Sturmian bounds for Li₄H₃¹⁴⁺ as a piece of the triangular lattice

Nuclei 1–7, of charges 3, 1, 3, 1, 3, 1, 3, are fixed in the xy plane at (0,0), (2,0), (3,1), (4,2), (5,1), (6,0) and (8,0), with x in units of 0.25 and y in units of 0.25√3. An electron in ℝ³, at distances r₁, …, r₇ from them, has H = −½Δ − 3/r₁ − 1/r₂ − 3/r₃ − 1/r₄ − 3/r₅ − 1/r₆ − 3/r₇ in atomic units. We enclose its ground energy E.

Bounds are rounded outwards (lower ones down, upper ones up), and the ratios Mv/v up for E's lower bound and down for its upper one. Gaps and percentages of −E come from the printed bounds.

The point group C₂v makes the sites within {1,7}, {2,6} and {3,5} equivalent. The table gives the distances Rᵢⱼ, the potential of the other charges Zⱼ, and ⟨H⟩ (rounded up) in each nucleus's own 1s orbital. Distances, overlaps and matrices are shown rounded, but used unrounded.
site | to 1 | to 2 | to 3 | to 4 | to 5 | to 6 | to 7 | Σ Zⱼ/Rᵢⱼ | 1s energy
1 | 0 | 0.5 | 0.866 | 1.32 | 1.32 | 1.5 | 2 | 10.7 | −14.8
2 | 0.5 | 0 | 0.5 | 1 | 0.866 | 1 | 1.5 | 19.5 | −11.4
3 | 0.866 | 0.5 | 0 | 0.5 | 0.5 | 0.866 | 1.32 | 16.9 | −20.0
4 | 1.32 | 1 | 0.5 | 0 | 0.5 | 1 | 1.32 | 18.5 | −11.1
Site 3 gives E ≤ −20.0, and merging all 15 units of charge gives E ≥ −112.5.

In the inner product of −½Δ + k²/2, k/rᵢ = Σₙ Pᵢₙ/n, where Pᵢₙ projects on the n² Sturmians of shell n about site i (hydrogen orbitals, all with exponent k). So H ≥ −k²/2 exactly when K = Σ ZᵢPᵢₙ/n is at most k (Birman–Schwinger). Past shell N, replacing 1/n by 1/(N+1) raises K and gives a lower bound on E, while replacing it by 0 gives an upper bound. As Σₙ Pᵢₙ = 1, either leaves a finite matrix.

For N = 1, K ≤ 7.5 + ½Σ ZᵢPᵢ₁, and that sum's nonzero eigenvalues are those of Mᵢⱼ = S(Rᵢⱼ)Zⱼ, with the overlap S(R) = (1+kR)e^(−kR). For a positive v, the top one lies between the least and greatest (Mv)ᵢ/vᵢ (Collatz–Wielandt). At k = 9.2, S(0.5) = 0.056, S(0.866) = 0.0031, S(1) = 0.0010 and the rest are under 0.0005. Here are M, with its columns summed over equivalent sites, and a v:
M | 1,7 | 2,6 | 3,5 | 4 | v | Mv/v
1 | 3.000 | 0.056 | 0.010 | <0.001 | 1 | 3.066
2 | 0.169 | 1.001 | 0.178 | 0.001 | 1 | 1.350
3 | 0.010 | 0.059 | 3.169 | 0.056 | 1 | 3.295
4 | <0.001 | 0.002 | 0.338 | 1 | 1 | 1.341
So K ≤ 7.5 + 3.295/2 ≤ 9.2, and E ≥ −42.32.
For the upper bound, K ≥ Σ ZᵢPᵢ₁. At k = 4.5, S(0.5) = 0.343, S(0.866) = 0.099, S(1) = 0.061, S(1.32) = 0.018, S(1.5) = 0.0091 and S(2) = 0.0012. Here are M, with its columns summed over equivalent sites, and a v:
M | 1,7 | 2,6 | 3,5 | 4 | v | Mv/v
1 | 3.004 | 0.352 | 0.352 | 0.018 | 2 | 4.800
2 | 1.055 | 1.061 | 1.326 | 0.061 | 3 | 4.939
3 | 0.352 | 0.442 | 4.028 | 0.343 | 7 | 4.513
4 | 0.108 | 0.122 | 2.055 | 1 | 4 | 4.742
So K reaches 4.513 ≥ 4.5, and E ≤ −10.125.

More shells, with k tuned, give these bounds in interval arithmetic. Only functions invariant under C₂v are needed, as the ground state is positive.
N | functions | tail 15/(N+1) | lower | upper | gap/(−E) | time
1 | 4 | 15/2 | −41.4 | −10.3 | 141% | 20 ms
2 | 15 | 5 | −27.7 | −14.6 | 60% | 10 ms
3 | 37 | 15/4 | −24.1 | −17.6 | 30% | 20 ms
4 | 73 | 3 | −22.8 | −19.6 | 15% | 20 ms
6 | 202 | 15/7 | −22.21 | −21.56 | 3.0% | 60 ms
8 | 430 | 5/3 | −22.11 | −21.88 | 1.0% | 0.2 s
12 | 1295 | 15/13 | −22.054 | −21.991 | 0.29% | 1.7 s
14 | 1988 | 1 | −22.046 | −22.004 | 0.19% | 3.8 s
From N = 8 to 14 the gap falls like N^−3.0. The upper bound passes site 3's −20.0 by N = 6. An uncertified Ritz calculation in 373 Gaussians gives −22.030.

A cut only misprices the weight beyond it. Here, uncertified, are the N = 14 trial state's weights ⟨Pᵢₙ⟩ in percent, the Gaussians' ⟨1/rᵢ⟩ = −∂E/∂Zᵢ, and the same derivative of the N = 2 lower bound.
site | n=1 | 2 | 3 | 4 | 5 | 6 | 7 | n>7 | ⟨1/rᵢ⟩ | at N=2
1 | 0.6 | 2.9 | 11.2 | 24.7 | 28.2 | 16.7 | 6.7 | 9.0 | 0.968 | 2.09
2 | 5.8 | 21.6 | 35.5 | 23.9 | 7.3 | 2.3 | 1.1 | 2.5 | 1.59 | 2.25
3 | 45.4 | 34.1 | 15.1 | 3.3 | 0.8 | 0.4 | 0.2 | 0.7 | 3.00 | 4.41
4 | 10.8 | 38.0 | 38.3 | 8.8 | 1.5 | 0.8 | 0.4 | 1.4 | 1.97 | 2.59
So ⟨−½Δ⟩ ≈ −22.03 + 6×0.968 + 2×1.59 + 6×3.00 + 1.97 ≈ 6.9. Cutting only some sites from 8 shells to 2 drops the lower bound from −22.11 to −26.01 for {1,7} (18% of −E), −22.51 for {2,6} (1.8%), −22.35 for {3,5} (1.1%) and −22.18 for {4} (0.32%).

Multiplying every length by t, at N = 8, with the nuclear repulsion U ≥ 111.3/t:
t | E | gap/(−E) | E + U at least
0.25 | [−52.465, −52.405] | 0.11% | 392
0.5 | [−34.896, −34.800] | 0.28% | 187
0.75 | [−26.82, −26.67] | 0.56% | 121
1 | [−22.11, −21.88] | 1.1% | 89.1
1.25 | [−18.99, −18.68] | 1.7% | 70.0
1.5 | [−16.79, −16.36] | 2.6% | 57.4
2 | [−13.90, −13.14] | 5.8% | 41.7
E rises with t (Lieb–Simon), so each row's lower bound holds out to the next, starting from −112.5 at t = 0. That keeps E + U above Li²⁺'s −4.5 for all t ≤ 2.